A lower bound worked in full for SiNSi with Si1–N–Si2 at 90°, (3e, 3o)

The model geometry is linear, with these bond lengths in Å: each Si–N 1.64. From there the angle Si1–N–Si2 is set to 90°. H is the Coulomb Hamiltonian of 3 electrons in the 3 natural orbitals of a ²A₂ CASSCF/cc-pVDZ solution, with 16 inner orbitals (8 a₁, 1 a₂, 1 b₁, 6 b₂) kept full.

Orbitals (C2v labels; main atomic weights):
1 (b₁): π(Si–N); N 2p 58%, Si 3p 40%
2 (a₂): nonbonding π; Si 3p 99%
3 (b₁): π*(Si–N); Si 3p 58%, N 2p 41%

With E_pq = Σ_σ a†_pσ a_qσ, and leaving out the constant energy of the nuclei and inner orbitals, H = Σ h_pq E_pq + ½ Σ (pq|rs)(E_pq E_rs − δ_qr E_ps). The integrals below, rounded to whole millihartrees (mEh), define this finite model, whose lower bounds say nothing about the continuum. Those not related to them by permutation symmetry are zero.
h₁₁ = −1143, h₂₂ = −689, h₃₃ = −793, h₁₃ = 125
(11|11) = 439, (22|22) = 269, (33|33) = 390, (11|22) = 266, (11|33) = 402, (22|33) = 265
(12|12) = 34, (13|13) = 116, (23|23) = 51
(11|13) = −114, (12|23) = 39, (13|22) = 14, (13|33) = −101

Enclose its lowest doublet energy E by a trial state and a certificate short enough to check.

Energy bounds are rounded outwards (lower ones down, upper ones up), and floors on eigenvalues and the certificate's constant are rounded down. Gaps come from the printed energies.

The determinant Φ with occupations |210⟩ has E₀ = 2h₁₁ + h₂₂ + (11|11) + 2(11|22) − (12|12) = −2038. These orthogonal functions have its spin:
E₃₁²Φ/2, with coupling to Φ (13|13) = 116, lies −2h₁₁ + 2h₃₃ − (11|11) + (33|33) − 2(11|22) + 2(22|33) + (12|12) − (23|23) = 632 above it
E₃₂E₂₁Φ, with squared norm 2 and coupling to Φ h₁₃ + (11|13) + (12|23) + (13|22) = 64
On Φ and these, H − E₀ has the lower triangle [0; 116, 632; 64, −40, 644]. The coefficients 1, −0.18, −0.1 give E ≤ −2038 − 29.0832/1.0524 ≤ −2065.63. Full CI, which is numerically exact, gives E ≤ −2068.806, so the correlation energy E₀ − E is 30.806 mEh.

On 3 electrons, H is a sum over pairs of K = (h + h′)/2 + v, where h and h′ act on the pair's two electrons and v is their repulsion. A doublet has on average 1.5 singlet and 1.5 triplet pairs. Each costs at least K's lowest eigenvalue for its spin (the D condition). The normalized pair 11 has 2×(−1143)/2 + 439 = −704.0, and 12 has (−1143 − 689)/2 + 266 ± 34. Here are K's blocks, as rounded lower triangles, each with a floor on its eigenvalues that was proved by exact elimination.
Singlet 11, 13, 22, 33: [−704.0; −72.8, −450.0; 34.0, 55.2, −420.0; 116.0, −54.4, 51.0, −403.0] ≥ −755.1
Singlet 12, 23: [−616.0; 115.5, −425.0] ≥ −670.4
Triplet 12, 23: [−684.0; −37.5, −527.0] ≥ −692.5
Triplet 13: −682.0
So E ≥ −1.5×755.1 − 1.5×692.5 = −2171.4, a gap of 333% of the correlation energy.

Holes give the Q condition. The full shell has the Fock elements F₁₁ = −1143 + 439 + 2×266 − 34 + 2×402 − 116 = 482, F₂₂ = −689 + 269 + 2×266 − 34 + 2×265 − 51 = 557, F₃₃ = −793 + 390 + 2×402 − 116 + 2×265 − 51 = 764 and F₁₃ = −101, and the energy tr(h + F) = −822. Its 3 holes have −F for h and the same repulsion, and form 1.5 singlet and 1.5 triplet pairs.
Singlet 11, 13, 22, 33: [−43.0; −89.8, −105.0; 34.0, 55.2, −288.0; 116.0, −71.4, 51.0, −374.0] ≥ −434.2
Singlet 12, 23: [−219.5; 103.5, −344.5] ≥ −403.0
Triplet 12, 23: [−287.5; −25.5, −446.5] ≥ −450.5
Triplet 13: −337.0
So E ≥ −822 − 1.5×434.2 − 1.5×450.5 ≥ −2149.1, a gap of 261%.

Subtracting squares first does better. Let γ_pq = ⟨E_pq⟩ and Γ_pq,rs = Σ_στ ⟨a†_pσ a†_qτ a_sτ a_rσ⟩ = Γ_qp,sr = Γ_rs,pq in a real state, so that ⟨H⟩ = Σ h_pq γ_pq + ½ Σ (pr|qs) Γ_pq,rs. ‖B‖² is ⟨B†B⟩ summed over any spin components, P†_pq = a†_p↑a†_q↓ + a†_q↑a†_p↓ (one term if p = q), and σ_pq = a†_p σ a_q with Pauli's matrices.
s₁ = ‖P†₁₃ − 0.74P†₁₁ − 0.16P†₃₃‖² = 2.5732 − 1.5476γ₁₁ − 1.0256γ₃₃ + 1.8γ₁₃ + 0.2738Γ₁₁,₁₁ + Γ₁₃,₁₃ + Γ₁₃,₃₁ + 0.0128Γ₃₃,₃₃ − 1.48Γ₁₁,₁₃ + 0.1184Γ₁₁,₃₃ − 0.32Γ₁₃,₃₃
s₂ = ‖P†₁₂ + 0.25P†₂₃‖² = 2.125 − γ₁₁ − 1.0625γ₂₂ − 0.0625γ₃₃ − 0.5γ₁₃ + Γ₁₂,₁₂ + Γ₁₂,₂₁ + 0.0625Γ₂₃,₂₃ + 0.0625Γ₂₃,₃₂ + 0.5Γ₁₂,₂₃ + 0.5Γ₁₂,₃₂
s₃ = ‖σ₁₃ − 0.2σ₃₁ − 0.12σ₂₂‖² = 0.12γ₁₁ + 0.0432γ₂₂ + 3γ₃₃ − 2.08Γ₁₃,₁₃ − 1.04Γ₁₃,₃₁ − 0.0432Γ₂₂,₂₂ + 1.2Γ₁₁,₃₃ + 0.384Γ₁₂,₂₃ + 0.192Γ₁₂,₃₂
s₄ = ‖P†₁₁ + 0.73P†₂₂ + 0.22P†₃₃‖² = 1.5813 − γ₁₁ − 0.5329γ₂₂ − 0.0484γ₃₃ + 0.5Γ₁₁,₁₁ + 0.26645Γ₂₂,₂₂ + 0.0242Γ₃₃,₃₃ + 0.73Γ₁₁,₂₂ + 0.22Γ₁₁,₃₃ + 0.1606Γ₂₂,₃₃

In ⟨H⟩ − 108.7s₁ − 42.5s₂ − 64.6s₃ − 27.6s₄, these coefficients change:
constant: −2.5732×108.7 − 2.125×42.5 − 1.5813×27.6 ≥ −413.67
γ₁₁: −1143 + 1.5476×108.7 + 42.5 − 0.12×64.6 + 27.6 ≈ −912.43
γ₂₂: −689 + 1.0625×42.5 − 0.0432×64.6 + 0.5329×27.6 ≈ −631.93
γ₃₃: −793 + 1.0256×108.7 + 0.0625×42.5 − 3×64.6 + 0.0484×27.6 ≈ −871.33
γ₁₃: 250 − 1.8×108.7 + 0.5×42.5 = 75.59
Γ₁₁,₁₁: 219.5 − 0.2738×108.7 − 0.5×27.6 ≈ 175.94
Γ₁₂,₁₂: 266 − 42.5 = 223.5
Γ₁₂,₂₁: 34 − 42.5 = −8.5
Γ₁₃,₁₃: 402 − 108.7 + 2.08×64.6 ≈ 427.67
Γ₁₃,₃₁: 116 − 108.7 + 1.04×64.6 ≈ 74.48
Γ₂₂,₂₂: 134.5 + 0.0432×64.6 − 0.26645×27.6 ≈ 129.94
Γ₂₃,₂₃: 265 − 0.0625×42.5 ≈ 262.34
Γ₂₃,₃₂: 51 − 0.0625×42.5 ≈ 48.34
Γ₃₃,₃₃: 195 − 0.0128×108.7 − 0.0242×27.6 ≈ 192.94
Γ₁₁,₁₃: −228 + 1.48×108.7 ≈ −67.12
Γ₁₁,₂₂: 34 − 0.73×27.6 ≈ 13.85
Γ₁₁,₃₃: 116 − 0.1184×108.7 − 1.2×64.6 − 0.22×27.6 ≈ 19.54
Γ₁₂,₂₃: 78 − 0.5×42.5 − 0.384×64.6 ≈ 31.94
Γ₁₂,₃₂: 28 − 0.5×42.5 − 0.192×64.6 ≈ −5.65
Γ₁₃,₃₃: −202 + 0.32×108.7 ≈ −167.22
Γ₂₂,₃₃: 51 − 0.1606×27.6 ≈ 46.57
Sharing each, unrounded, among its equal moments gives new integrals, and a new K.
Singlet 11, 13, 22, 33: [−560.55; −20.74, −389.72; 13.85, 55.15, −372.05; 19.54, −91.51, 46.57, −485.44] ≥ −565.38
Singlet 12, 23: [−557.18; 32.04, −440.94] ≥ −565.43
Triplet 12, 23: [−540.18; −0.10, −537.63] ≥ −540.19
Triplet 13: at least −538.70
So E ≥ −413.67 − 1.5×565.43 − 1.5×540.19 = −2072.10, a gap of 11%, and with the short trial state −2072.10 ≤ E ≤ −2065.63.

What each square buys, with the weights optimized afresh each time:
square | E ≥ with those up to it | E ≥ with all but it
s₁ | −2124.0 | −2150.4
s₂ | −2087.2 | −2112.1
s₃ | −2077.0 | −2085.7
s₄ | −2072.1 | −2077.0

A semidefinite program over all squares of aa, a†a† and a†a (DQG) certifies −2071.57 (a gap of 9.0%, in 0.01 s). Adding T1 and T2′, the sums of two squares of cubic operators whose three-electron terms cancel, gives −2068.807 (exact but for rounding).